14 spin-polarized electrons in a two-dimensional parabolic dot

N = 14 spin-polarized electrons have H = Σ½(pᵢ² + rᵢ²) + ΣV(rᵢⱼ) on ℝ², in oscillator units, with V = 0.25/r for each of 91 pair distances r. The ratio of the oscillator length to the effective Bohr radius is thus 0.25. E is the ground-state energy.

Bounds are rounded outwards (lower ones down, upper ones up), and the constants in the tangent and Onsager bounds in the safe direction. Gaps come from the printed numbers.

Filling shells gives 1 × 1 + 2 × 2 + 3 × 3 + 4 × 4 + 4 × 5 = 50 for V = 0, of which 49 is internal. Keeping fractions x of the internal kinetic energy and y of the trap leaves 49√(xy).

Tangent: convexity in r² gives 1/r ≥ 3/(2 × 2.85) − r²/(2 × 2.85³). Over 91 pairs that uses 14 × 0.25/2.85³ ≤ 0.15120 of the trap, so E ≥ 1 + 49√0.84880 + 34.125/2.85, at least 58.11.

Pairs: give them 0.01 of the kinetic energy and 0.16 of the trap, as 0.02p²/14 + 0.16r²/28 + 0.25/r each. Its levels are certified to be at least 0.1392 in odd states. So E ≥ 1 + 49√(0.99 × 0.84) + 91 × 0.1392 ≥ 58.35. Giving them everything, as Hall and Post do, yields 40.12.

Onsager: centre a countercharge 14 on the centre of mass, ρ = 0, with surface density ∝ √(3.75² − ρ²). In the plane its potential is at least 10.5π(1 − ρ²/28.125)/3.75, and its self-energy is 58.8π/3.75. Spreading each electron on a sphere of radius 3.75/√42 costs at most √42/3.75. As field energy is positive, ΣV + 0.15639 × ½Σρᵢ² ≥ 0.25 × (73.890 − 24.195) up to rounding, so E ≥ 1 + 49√0.84361 + 12.423, at least 58.42.

From above, average the C(5, 4) determinants of least quanta at internal frequency Ω. By relative quanta q, with 1/r in units of √(πΩ/2):
q | pairs | ⟨1/r⟩ | product
1 | 595/16 | 1/2 | 18.594
3 | 511/16 | 3/8 | 11.977
5 | 273/16 | 5/16 | 5.332
7 | 77/16 | 35/128 | 1.316
The sum is 37.219, so the energy is 1 + 24.5(Ω + 1/Ω) + 11.662√Ω, and Ω = 0.89 gives E ≤ 61.34.

Relative to the shift 61.34 − 50, the gaps are 28% for the tangent, 26% for pairs and 26% for Onsager, so 58.42 ≤ E ≤ 61.34.

For other N:
N | free | tangent point | tangent bound | radius | Onsager | Ω | upper
7 | 18 | 2.45 | 20.17 | 3.45 | 19.81 | 0.92 | 20.91
13 | 45 | 2.8 | 52.05 | 3.75 | 52.19 | 0.9 | 54.83
15 | 55 | 2.9 | 64.25 | 3.8 | 64.76 | 0.89 | 67.96
28 | 140 | 3.35 | 168.70 | 4.25 | 174.26 | 0.87 | 181.64